A sum of squares for the Ising model in a tilted field on a square

Each site has a spin ½ with Pauli matrices X, Y, Z, and a string is a product of these. Enclose the lowest eigenvalue E₀ of
  (a) H = −2Z₁Z₂ − 2Z₁Z₄ − 2Z₂Z₃ − 2Z₃Z₄ − 4X₁ − 4X₂ − 4X₃ − 4X₄ − Z₁ − Z₂ − Z₃ − Z₄
  (b) H = 2Z₁Z₂ + 2Z₁Z₄ + 2Z₂Z₃ + 2Z₃Z₄ − 4X₁ − 4X₂ − 4X₃ − 4X₄ − Z₁ − Z₂ − Z₃ − Z₄
  (c) H = 4Z₁Z₂ + 4Z₁Z₄ + 4Z₂Z₃ + 4Z₃Z₄ − 2X₁ − 2X₂ − 2X₃ − 2X₄ − Z₁ − Z₂ − Z₃ − Z₄

Bounds are rounded outwards (lower ones down, upper ones up). Unless stated otherwise, percentages come from the rounded numbers as printed.

(a) Giving each term its own lowest eigenvalue, E₀ ≥ −28. The aim is to write the energy as a constant plus squares A†A, whose means cannot be negative. H is unchanged by the site permutations (1 2 3 4) and (1 3). Average the ground state over the group that these generate, and write ≃ between operators that then have equal means. Then H ≃ −8Z₁Z₂ − 16X₁ − 4Z₁. In A†A, two strings with real coefficients leave a cross term only if they commute, and a relative factor i reverses that. Take
  A₁ = 10 − 4Z₁Z₄ − 8X₄ − 2Z₄ + iY₁ + iY₂ + iY₃ − iY₄
    A₁†A₁ = 188 − 80Z₁Z₄ − 156X₄ − 56Z₄ + 16Z₁ − 8X₁Z₄ + 8Z₁X₄ + 2Y₁Y₂ + 2Y₁Y₃ − 2Y₁Y₄ + 2Y₂Y₃ − 2Y₂Y₄ − 2Y₃Y₄ ≃ 188 − 80Z₁Z₂ − 156X₁ − 40Z₁
Let W = A₁†A₁, and compare it with the energy term by term:
operator | coefficient in W | in 10H
Z₁Z₂ | −80 | −80
X₁ | −156 | −160
Z₁ | −40 | −40
1 | 188 | 0
So 10H ≃ W − 188 − 4X₁. As ⟨W⟩ ≥ 0 and no string's mean exceeds 1 in size, E₀ ≥ (−188 − 4)/10 = −96/5 = −19.2.

For an upper bound, take these blocks side by side (unnormalized, with Z = 1 on ↑):
  7|↑↑⟩ + 3|↑↓⟩ + 3|↓↑⟩ + 2|↓↓⟩ on sites 1 and 2, with ⟨X₁⟩ = ⟨X₂⟩ = 54/71, ⟨Z₁⟩ = ⟨Z₂⟩ = 45/71, ⟨Z₁Z₂⟩ = 35/71
  7|↑↑⟩ + 3|↑↓⟩ + 3|↓↑⟩ + 2|↓↓⟩ on sites 3 and 4, with ⟨X₃⟩ = ⟨X₄⟩ = 54/71, ⟨Z₃⟩ = ⟨Z₄⟩ = 45/71, ⟨Z₃Z₄⟩ = 35/71
A term's mean is the product of its parts' means in the blocks. This gives ⟨H⟩ = −2·(35/71) − 2·(45/71)·(45/71) − 2·(45/71)·(45/71) − 2·(35/71) − 4·(54/71) − 4·(54/71) − 4·(54/71) − 4·(54/71) − 45/71 − 45/71 − 45/71 − 45/71 ≤ −18.2828.

Hence −19.2 ≤ E₀ ≤ −18.2828, a gap of 5.0% of the trial energy's depth below the spectrum's mean (at 0). Numerically (uncertified) E₀ ≈ −18.4752, so the lower bound has 79% of the slack.

(b) Term by term, E₀ ≥ −28. Average as before. Then H ≃ 8Z₁Z₂ − 16X₁ − 4Z₁. Take
  A₁ = 6 + 3Z₂Z₃ − 6X₃ − Z₃
    A₁² = 82 + 36Z₂Z₃ − 72X₃ − 12Z₃ − 6Z₂ ≃ 82 + 36Z₁Z₂ − 72X₁ − 18Z₁
Let W = 2A₁²:
operator | in W | in 9H
Z₁Z₂ | 2·36 = 72 | 72
X₁ | 2·(−72) = −144 | −144
Z₁ | 2·(−18) = −36 | −36
1 | 2·82 = 164 | 0
So 9H ≃ W − 164. As ⟨W⟩ ≥ 0, E₀ ≥ −164/9 ≥ −18.2223.

For an upper bound, start from the state with X₁ = X₂ = X₃ = X₄ = 1. With c = cos θ and s = sin θ, U = exp(iθG/2) has U†PU = cP + i·sPG if P anticommutes with G. Apply U in turn for
  G = Z₂Y₃, c₁ = 24/25, s₁ = −7/25
  G = Y₁Z₂, c₂ = 24/25, s₂ = −7/25
  G = Z₃Y₄, c₃ = 24/25, s₃ = −7/25
  G = Z₁Y₄, c₄ = 24/25, s₄ = −7/25
Only products of the fixed strings have nonzero means in the starting state, so ⟨Z₁Z₂⟩ = s₂ = −7/25, ⟨Z₁Z₄⟩ = s₁s₂s₃c₄ + c₃s₄ = −113232/390625, ⟨Z₂Z₃⟩ = s₁ = −7/25, ⟨Z₃Z₄⟩ = s₃c₄ + s₁s₂c₃s₄ = −113232/390625, ⟨X₁⟩ = c₂c₄ = 576/625, ⟨X₂⟩ = c₁c₂ = 576/625, ⟨X₃⟩ = c₁c₃ = 576/625, ⟨X₄⟩ = c₃c₄ − s₁s₂s₃s₄ = 357599/390625, ⟨Z₁⟩ = ⟨Z₂⟩ = ⟨Z₃⟩ = ⟨Z₄⟩ = 0. This gives ⟨H⟩ = 2·(−7/25) + 2·(−113232/390625) + 2·(−7/25) + 2·(−113232/390625) − 4·(576/625) − 4·(576/625) − 4·(576/625) − 4·(357599/390625) ≤ −17.0005.

Hence −18.2223 ≤ E₀ ≤ −17.0005, a gap of 7.2% of the trial energy's depth below the spectrum's mean (at 0). Numerically E₀ ≈ −17.2871, so the lower bound has 77% of the slack.

(c) Term by term, E₀ ≥ −28. Average as before. Then H ≃ 16Z₁Z₂ − 8X₁ − 4Z₁. Take
  A₁ = 12 + 12Z₁Z₄ − 6X₁ − Z₁ − Z₄ + 2iY₁Z₂ + 2iZ₁Y₂ − 2iY₂Z₃ − 2iZ₁Y₄ − iZ₃Y₄
    A₁†A₁ = 343 + 290Z₁Z₄ − 144X₁ − 48Z₁ − 48Z₄ + 48X₁Z₂Z₄ − 48X₄ − 24Z₁Z₃X₄ + 12X₁Z₄ + 24Z₁Z₂ − 24Y₁Y₂ + 24Y₁Y₄ − 4X₁Z₂ + 4Z₁X₄ + 2Z₃X₄ + 8X₁X₂ − 4Y₁Z₂Z₃Y₄ − 4Z₁Z₃ − 4Y₂Y₄ + 4Z₁Y₂Z₃Y₄ ≃ 343 + 314Z₁Z₂ − 192X₁ − 96Z₁ + 24Z₁X₂Z₃ + 14Z₁X₂ + 8X₁X₂ − 4Y₁Y₂Z₃Z₄ − 4Z₁Z₃ − 4Y₁Y₃ + 4Y₁Z₂Y₃Z₄
  A₂ = 2 + 4Z₁Z₂ − iY₂Z₃ − 2iY₁Z₄ + 2iZ₁Y₄ − iZ₃Y₄ + 2Z₂Z₄
    A₂†A₂ = 34 + 16Z₁Z₂ + 8Z₂Z₄ − 8Z₁X₂Z₃ − 16X₁Z₂Z₄ + 16Z₁Z₄ + 4Y₁Y₂Z₃Z₄ − 4Z₁Y₂Z₃Y₄ + 2Y₂Y₄ − 4X₂Z₃Z₄ − 8X₁X₄ − 4Z₁Z₃ + 8Z₁Z₂X₄ − 4Z₂Z₃X₄ ≃ 34 + 32Z₁Z₂ + 4Z₁Z₃ − 24Z₁X₂Z₃ + 4Y₁Y₂Z₃Z₄ − 4Y₁Z₂Y₃Z₄ + 2Y₁Y₃ − 8X₁X₂
Let W = A₁†A₁ + A₂†A₂:
operator | in W | in 24H
Z₁Z₂ | 314 + 32 = 346 | 384
X₁ | −192 | −192
Z₁ | −96 | −96
Z₁X₂Z₃ | 24 − 24 = 0 | 0
Z₁X₂ | 14 | 0
X₁X₂ | 8 − 8 = 0 | 0
Y₁Y₂Z₃Z₄ | −4 + 4 = 0 | 0
Z₁Z₃ | −4 + 4 = 0 | 0
Y₁Y₃ | −4 + 2 = −2 | 0
Y₁Z₂Y₃Z₄ | 4 − 4 = 0 | 0
1 | 343 + 34 = 377 | 0
So 24H ≃ W − 377 + 38Z₁Z₂ − 14Z₁X₂ + 2Y₁Y₃. Thus E₀ ≥ (−377 − 38 − 14 − 2)/24 = −431/24 ≥ −17.9584.

For an upper bound, take these blocks side by side:
  |↑↑⟩ + 7|↓↑⟩ + |↓↓⟩ on sites 1 and 2, with ⟨X₁⟩ = ⟨X₂⟩ = 14/51, ⟨Z₁⟩ = −49/51, ⟨Z₂⟩ = 49/51, ⟨Z₁Z₂⟩ = −47/51
  |↑↑⟩ + 7|↓↑⟩ + |↓↓⟩ on sites 3 and 4, with ⟨X₃⟩ = ⟨X₄⟩ = 14/51, ⟨Z₃⟩ = −49/51, ⟨Z₄⟩ = 49/51, ⟨Z₃Z₄⟩ = −47/51
This gives ⟨H⟩ = 4·(−47/51) + 4·(−49/51)·(49/51) + 4·(49/51)·(−49/51) + 4·(−47/51) − 2·(14/51) − 2·(14/51) − 2·(14/51) − 2·(14/51) + 49/51 − 49/51 + 49/51 − 49/51 ≤ −16.9534.

Hence −17.9584 ≤ E₀ ≤ −16.9534, a gap of 5.9% of the trial energy's depth below the spectrum's mean (at 0). Numerically E₀ ≈ −17.1044, so the lower bound has 85% of the slack. Of the unrounded lower bound's slack in the ground state, in shares rounded to add up, the squares in turn hold 6%, 4%, and the leftover terms 90%.